Bounds on the spin states of a linear bridge between two t₂g³ ions

The cluster has eight orbitals and 10 electrons, with model parameters in eV:
- ion A: orbitals xz, yz and xy at ε = −4.6, with xz and yz raised by 1; U = 4, J = 0.6
- ligand L: orbitals x and y at ε = −6; U = 3, J = 0.6
- ion B: orbitals xz, yz and xy at ε = −4.6; U = 4, J = 0.6
Each atom has Σ εᵢnᵢ + U Σ nᵢ↑nᵢ↓, plus Kanamori's (U − 5J/2)nᵢnⱼ − 2J Sᵢ·Sⱼ + J(c†ᵢ↑c†ᵢ↓cⱼ↓cⱼ↑ + h.c.) for each pair of its orbitals. The hopping −t Σσ (c†ᵢσ cⱼσ + h.c.) has t = 0.5 for A(xz)–L(x), A(yz)–L(y), B(xz)–L(x) and B(yz)–L(y).

E(S) is this finite model's lowest energy with total spin S, measured from −24.4 eV, the rounded minimum without hopping. Which spin is lowest, and how much of the Hilbert space does a proof need?

Bounds are rounded outwards (lower ones down, upper ones up, after a tiny safety margin that can shift even round values). Differences and percentages come from the printed numbers, and those marked ≤ are rounded up.

Write n(s) for an atom with n electrons and spin s. The atomic multiplets used below are
- A: 2(1) at −6; 3(3/2) at −5.2; 3(1/2) at −3.4 and −2.2; 4(1) at 0.8; 5(1/2) at 9
- L: 2(1) at −10.8; 2(0) at −9.6 and −8.4; 3(1/2) at −12; 4(0) at −12
- B: 2(1) at −7; 3(3/2) at −7.2; 3(1/2) at −5.4; 4(1) at −2.2; 5(1/2) at 5

Sort the states of spin S into classes by the multiplet on each atom. If a state's parts have lengths xₖ, then ⟨H⟩ ≥ Σ fₖxₖ² − 2Σ τₖₗxₖxₗ, where fₖ is class k's atomic energy and τₖₗ, for l < k, is the norm of the hopping between two classes. So this comparison matrix's lowest eigenvalue bounds E(S) from below. H also conserves the parity of the electron count in each of {A(xz), L(x), B(xz)}, {A(yz), L(y), B(yz)}, A(xy) and B(xy), so each parity sector can have its own matrix, and E(S) is at least the least of their bounds. Numerically a lowest state lies in (even, even, odd, odd) for S = 0 and 3. There the matrix has 49 classes for S = 0 and six classes for S = 3, of which the table lists the main ones.

class | A L B | f | τ to earlier rows, S = 0 | τ to earlier rows, S = 3 | x² at the bound, S = 0 | true weight
1 | 3(3/2) 4(0) 3(3/2) | 0 | – | – | 0.966 | 0.966
2 | 2(1) 4(0) 4(1) | 4.2 | – | no such state | 0.0004 | 0.0004
3 | 3(3/2) 3(1/2) 4(1) | 5 | 0.707 to 1, 0.577 to 2 | 0.707 to 1 | 0.020 | 0.020
4 | 4(1) 3(1/2) 3(3/2) | 6 | 0.707 to 1 | 0.707 to 1 | 0.013 | 0.013
5 | 4(1) 4(0) 2(1) | 6.2 | 0.577 to 4 | no such state | 0.0001 | 0.0001
6 | 3(1/2) 3(1/2) 4(1) | 6.8 | 0.540 to 2 | no such state | 0.00001 | <10⁻⁵
7 | 4(1) 3(1/2) 3(1/2) | 7.8 | 0.540 to 5 | no such state | <10⁻⁵ | <10⁻⁵
8 | 3(1/2) 3(1/2) 4(1) | 8 | 0.354 to 2 | no such state | <10⁻⁵ | <10⁻⁵
9 | 2(1) 3(1/2) 5(1/2) | 11.4 | 0.500 to 2 | no such state | <10⁻⁵ | <10⁻⁵
10 | 4(1) 2(1) 4(1) | 12.2 | 0.289 to 3, 0.289 to 4, 0.540 to 6, 0.540 to 7, 0.354 to 8 | 0.500 to 3, 0.500 to 4 | 0.00004 | 0.00004
11 | 3(3/2) 2(1) 5(1/2) | 13.4 | 0.707 to 3, 0.816 to 9 | 0.707 to 3 | 0.00006 | 0.00005
12 | 4(1) 2(0) 4(1) | 13.4 | 0.577 to 3, 0.577 to 4, 0.500 to 6, 0.500 to 7, 0.354 to 8 | no such state | 0.0001 | 0.0001
13 | 4(1) 2(0) 4(1) | 14.6 | 0.408 to 3, 0.408 to 4, 0.382 to 6, 0.382 to 7, 0.250 to 8 | no such state | 0.00005 | 0.00005
14 | 5(1/2) 2(1) 3(3/2) | 15.4 | 0.707 to 4 | 0.707 to 4 | 0.00003 | 0.00003
the rest | … | … | … | … | <0.0001 | <0.0001

With their entries unrounded, the whole matrices' lowest eigenvalues are at least −0.183609 and −0.179847. Next, keep all states below a cut in f. Alone they give an upper bound. Keeping their coupling to the rest, whose own block is replaced by floors from its comparison matrix, gives a lower bound. For S = 0 the cuts keep 1, 1, 81, 405 and 727 of 1176 states. The last row is a verified diagonalization, and the others took 20 s in all.

method | E(0) | E(1) | E(2) | E(3)
classes by charge alone | ≥ −0.31433 | ≥ −0.31433 | ≥ −0.30577 | ≥ −0.19547
classes by multiplet | ≥ −0.18364 | ≥ −0.19891 | ≥ −0.19866 | ≥ −0.17985
classes by multiplet and parity | ≥ −0.18361 | ≥ −0.19297 | ≥ −0.19281 | ≥ −0.17985
cut at 1 eV | [−0.184, 0.001] | [−0.193, 0.001] | [−0.193, 0.001] | [−0.180, 0.001]
cut at 3 eV | [−0.184, 0.001] | [−0.193, 0.001] | [−0.193, 0.001] | [−0.180, 0.001]
cut at 6 eV | [−0.18361, −0.09956] | [−0.19292, −0.09931] | [−0.19161, −0.09881] | [−0.17985, −0.09807]
cut at 10 eV | [−0.18354, −0.17959] | [−0.18432, −0.17925] | [−0.18240, −0.17855] | [−0.17985, −0.17751]
cut at 16 eV | [−0.18354, −0.18350] | [−0.18292, −0.18289] | [−0.18169, −0.18167] | [−0.17985, −0.17984]
all states | [−0.183531, −0.183530] | [−0.182918, −0.182917] | [−0.181690, −0.181689] | [−0.179847, −0.179846]

For S = 0 the multiplet bound in the sector shown misses the last row's upper end by 0.000079 eV, or 0.043% of |E(0)|, which measures the gain from hopping. The ground state is a singlet, and the triplet is 0.612 to 0.614 meV higher. Given its upper bound, the rows down to the cut at 16 eV already exclude the other spins shown. Comparing the bounds by multiplet and parity with each other would wrongly favour S = 1. Successive intervals from S = 0 are in the ratio 1 : 2.00 : 3.01, where a Heisenberg coupling gives 1 : 2 : 3 and pure double exchange gives equal ones.

With every hopping scaled, the bound by multiplet and parity and a numerical eigenvector give these brackets.

factor | E(0) | E(1) | E(2) | E(3) | width/|E(0)|
0.25 | [−0.01146, −0.01145] | [−0.01150, −0.01145] | [−0.01150, −0.01145] | [−0.01145, −0.01144] | ≤0.09%
0.5 | [−0.04585, −0.04584] | [−0.04641, −0.04580] | [−0.04641, −0.04572] | [−0.04561, −0.04560] | ≤0.03%
1.5 | [−0.41436, −0.41339] | [−0.467, −0.410] | [−0.463, −0.404] | [−0.39570, −0.39569] | 0.23%
2 | [−0.7419, −0.7357] | [−0.932, −0.727] | [−0.893, −0.709] | [−0.68350, −0.68349] | 0.84%